Bounds on the lowest ²Σ⁺ and ⁴Σ⁺ levels of LiH₃³⁺ (line, R = 1.5 bohr)

Three electrons move in the continuum around fixed nuclei: H(1), Li, H(2) and H(3) lie on a line in that order, with spacing R, where R = 1.5. In atomic units Ĥ = h₁ + h₂ + h₃ + 1/r₁₂ + 1/r₁₃ + 1/r₂₃, with h = −∇²/2 − 1/r_H(1) − 3/r_Li − 1/r_H(2) − 1/r_H(3). Energies omit the nuclear repulsion, 1/1.5 + 2·3/1.5 + 1/3 + 3/3 + 1/4.5 ≈ 6.222. The point group is C∞v, of whose rotations about the z axis only multiples of 45° are used to sort the states. In each of the sectors ²Σ⁺ (totally symmetric) and ⁴Σ⁺, the levels are E₀ ≤ E₁ ≤ …, with each multiplet counted once. Enclose E₀.

Bounds are rounded outwards (lower ones and ρ down, upper ones up). Percentage gaps come from the printed numbers.

The simplest bound unites the centres. With the hydrogen-like g_A = −∇²/2 − 6/r_A, h = (1/6)g_H(1) + (1/2)g_Li + (1/6)g_H(2) + (1/6)g_H(3), so dropping the repulsion and filling each g's shells gives at least −40.5 for doublets (1s² 2s) and −27 for quartets (1s 2s 2p). The states of h below −1.12 are counted by the eigenvalues above 1 of its Birman–Schwinger kernel. Expanding that in 1540 Sturmians, with a bound on the rest, shows that eigenvalue number 19 is at most 0.965, so there are only 18: 8×σ + 4×π + δ. Gaussian orbitals |i⟩ approximate those, and 3×π + 6×σ + δ more allow for correlation. Bounds on their residuals prove h ≥ Σ eᵢ|i⟩⟨i| − 1.12(1 − P), where P projects on all 32. These are the main ones used below, with their radius about the centre of charge, their mean inverse distance from each kind of centre (which shows where they sit) and their e:

orbital | √⟨r²⟩ | ⟨1/r_H(1)⟩ | ⟨1/r_Li⟩ | ⟨1/r_H(2)⟩ | ⟨1/r_H(3)⟩ | e
1σ | 0.760 | 0.67 | 3.00 | 0.67 | 0.33 | −6.171
2σ | 1.44 | 0.50 | 0.78 | 1.28 | 0.58 | −3.189
3σ | 2.00 | 1.15 | 0.86 | 0.50 | 0.34 | −2.750
1π | 1.57 | 0.53 | 0.86 | 0.58 | 0.33 | −2.510
4σ | 2.3 | 0.32 | 0.60 | 0.65 | 0.99 | −2.126
5σ | 2.4 | 0.56 | 0.52 | 0.63 | 0.42 | −1.796
1δ | 2.6 | 0.37 | 0.47 | 0.42 | 0.30 | −1.478

Without repulsion a configuration has its bare energy, the sum of its e. Bazley's projection restores part of the repulsion: by Cauchy–Schwarz, 1/r₁₂ is at least the operator that is (Q r₁₂ Q)⁻¹ on a set Q of orbital pairs and 0 elsewhere. One use of it is to split Ĥ into pairs, as half the sum of hᵢ + hⱼ + 2/rᵢⱼ. Each term is then above −8.165 (³Σ⁺) as a triplet and −9.367 (¹Σ⁺) as a singlet. That gives (3/4)(−8.165 − 9.367) ≥ −13.149 for doublets, which have on average 3/2 pairs of each kind, and (3/2)(−8.165) ≥ −12.248 for quartets, whose three pairs are all triplets. With the three projected repulsions kept together, a state with an electron outside P is only known to lie above the other two electrons' bound plus that electron's −1.12. That is a ceiling on the bounds, at −10.761 − 1.12 = −11.881 for doublets and −8.722 − 1.12 = −9.842 for quartets. With all pairs in Q, the sectors with the lowest bounds are:

sector | lowest configuration | bare | configurations | E₀ ≥
²Σ⁺ | (1σ)² 2σ | −6.171 − 6.171 − 3.189 = −15.531 | 1750 | −12.736
²Π | (1σ)² 1π | −6.171 − 6.171 − 2.510 = −14.852 | 2163 | −11.967
²Δ | (1σ)² 1δ | −6.171 − 6.171 − 1.478 = −13.820 | 1284 | ceiling
⁴Σ⁺ | 1σ 2σ 3σ | −6.171 − 3.189 − 2.750 = −12.110 | 714 | −10.488
⁴Π | 1σ 2σ 1π | −6.171 − 3.189 − 2.510 = −11.870 | 1008 | −10.082
⁴Σ⁻ | 1σ (1π)² | −6.171 − 2.510 − 2.510 = −11.191 | 476 | ceiling
⁴Δ | 1σ 2σ 1δ | −6.171 − 3.189 − 1.478 = −10.838 | 576 | ceiling
⁴Φ | 1σ 1π 1δ | −6.171 − 2.510 − 1.478 = −10.159 | 245 | ceiling

The next bare energies in ²Σ⁺ are (1σ)² 3σ at −15.092, (1σ)² 4σ at −14.468 and (1σ)² 5σ at −14.138. The next bare energies in ⁴Σ⁺ are 1σ 2σ 4σ at −11.486, 1σ 2σ 5σ at −11.156 and 1σ 3σ 4σ at −11.047. With Q limited to pairs of the lowest orbitals (29 s in all), the ceiling and the first two levels' bounds are:

orbitals | ²Σ⁺ ceiling | E₀ ≥ | E₁ ≥ | ⁴Σ⁺ ceiling | E₀ ≥ | E₁ ≥
2 | −12.087 | −13.718 | −13.094 | −10.042 | −11.524 | −11.049
3 | −12.054 | −13.061 | −12.937 | −9.888 | −10.895 | −10.577
5 | −12.050 | −13.057 | −12.932 | −9.888 | −10.895 | −10.577
7 | −12.033 | −12.916 | −12.462 | −9.870 | −10.561 | −10.142
12 | −12.027 | −12.907 | −12.443 | −9.866 | −10.543 | −10.041
18 | −12.015 | −12.892 | −12.429 | −9.863 | −10.538 | −9.990
26 | −11.981 | −12.844 | −12.377 | −9.850 | −10.513 | −9.965
32 | −11.881 | −12.736 | −12.257 | −9.842 | −10.488 | −9.939

For a normalized ψ of K symmetrized correlated Gaussians, λ = ⟨Ĥ⟩ is an upper bound and r = (Ĥ − λ)ψ is the residual. If λ < ρ ≤ E₁, then (Ĥ − E₀)(Ĥ − ρ) ≥ 0, which gives Temple's E₀ ≥ λ − ‖r‖²/(ρ − λ). Even with half its kinetic energy, h is certified to stay above −11.9. So with T the electrons' kinetic energy and any s > 0, Ĥ + c ≥ (T + s)/2 for c = 35.7 + s/2. Dividing the product by Ĥ + c discounts the residual's short wavelengths, and gives the weighted bound E₀ ≥ λ − μ(ρ + c)/(ρ − λ) for a certified μ ≥ 2⟨r|(T + s)⁻¹|r⟩. Both norms are rounded up far enough to cover the rounding of λ.

²Σ⁺ has ρ = −12.257, s = 10 and c = 40.7:

K | λ | ‖r‖² | μ | Temple's bound | weighted bound | seconds
4 | −12.424 | 26.2 | 0.189 | −169.4 | −44.614 | 0.3
8 | −12.506 | 14.4 | 0.0875 | −70.4 | −22.502 | 0.5
16 | −12.555 | 13.7 | 0.0534 | −58.6 | −17.652 | 1.2
32 | −12.579 | 8.76 | 0.0193 | −39.8 | −14.284 | 4.3
64 | −12.588 | 5.13 | 0.00646 | −28.1 | −13.144 | 14
128 | −12.590 | 2.96 | 0.00160 | −21.48 | −12.727 | 57
256 | −12.5913 | 1.65 | 0.000370 | −17.53 | −12.6228 | 210

In the last row ρ − λ = 0.3343, so the weighted bound subtracts 0.000370·28.443/0.3343 ≤ 0.0315.

⁴Σ⁺ has ρ = −9.939, s = 10 and c = 40.7:

K | λ | ‖r‖² | μ | Temple's bound | weighted bound | seconds
4 | −10.257 | 18.7 | 0.174 | −69.1 | −27.089 | 0.2
8 | −10.363 | 13.9 | 0.107 | −43.2 | −18.126 | 0.5
16 | −10.428 | 12.3 | 0.0590 | −35.6 | −14.140 | 1.6
32 | −10.456 | 6.81 | 0.0240 | −23.7 | −11.884 | 3.7
64 | −10.468 | 4.44 | 0.00740 | −18.87 | −10.899 | 15
128 | −10.471 | 2.35 | 0.00202 | −14.89 | −10.588 | 55
256 | −10.4726 | 1.22 | 0.000450 | −12.76 | −10.4986 | 190

In the last row ρ − λ = 0.5336, so the weighted bound subtracts 0.000450·30.761/0.5336 ≤ 0.0260.

Here are the lower bounds together. In brackets is each one's gap to the best upper bound, relative to the ionization energy (the ion's ground energy, from a separate trial function, less this level's upper bound: −10.627 + 12.591 = 1.964 for ²Σ⁺) and the mean electron repulsion (1.510 for ⁴Σ⁺).

method | ²Σ⁺ | ⁴Σ⁺
united centres | −40.5 (1421%) | −27 (1095%)
bare | −15.531 (150%) | −12.110 (108%)
pairs | −13.149 (28%) | −12.248 (118%)
Bazley, 32 orbitals | −12.736 (7.4%) | −10.488 (1.0%)
Temple | −17.53 (251%) | −12.76 (151%)
weighted | −12.6228 (1.6%) | −10.4986 (1.7%)
E₀ ∈ | [−12.6228, −12.5913] | [−10.488, −10.4726]

⁴Σ⁺ − ²Σ⁺ is in [2.1033, 2.1502], and the first row whose bound on ⁴Σ⁺ proves that order is "bare". Adding at least 6.222 for the centres puts ²Σ⁺ above −6.401, at least 1.321 above separated ground-state Li⁺ + H + H⁺ + H⁺ (at most −(3 − 5/16)² − 1/2 ≤ −7.722, by a screened 1s² trial function). Adding at least 6.222 for the centres puts ⁴Σ⁺ above −4.266, at least 1.234 above separated ground-state Li²⁺ + H + H + H⁺ (−9/2 − 1/2 − 1/2 = −5.5). The lowest doublet is ²Σ⁺, as the same methods give ²Π ≥ −11.967 and at least −11.881 in every other sector. The lowest quartet is ⁴Σ⁺, as the same methods give ⁴Π ≥ −10.082 and at least −9.842 in every other sector. The last trial functions have these means, which are not bounds (Σ runs over the electrons or their pairs, and equivalent centres are averaged):

state | kinetic energy | r₁₂ | Σ1/rᵢⱼ | Σ1/r_H(1) | Σ1/r_Li | Σ1/r_H(2) | Σ1/r_H(3)
²Σ⁺ | 8.238 | 1.80 | 2.594 | 1.699 | 5.902 | 2.501 | 1.517
⁴Σ⁺ | 6.963 | 2.45 | 1.510 | 2.259 | 4.332 | 2.304 | 1.388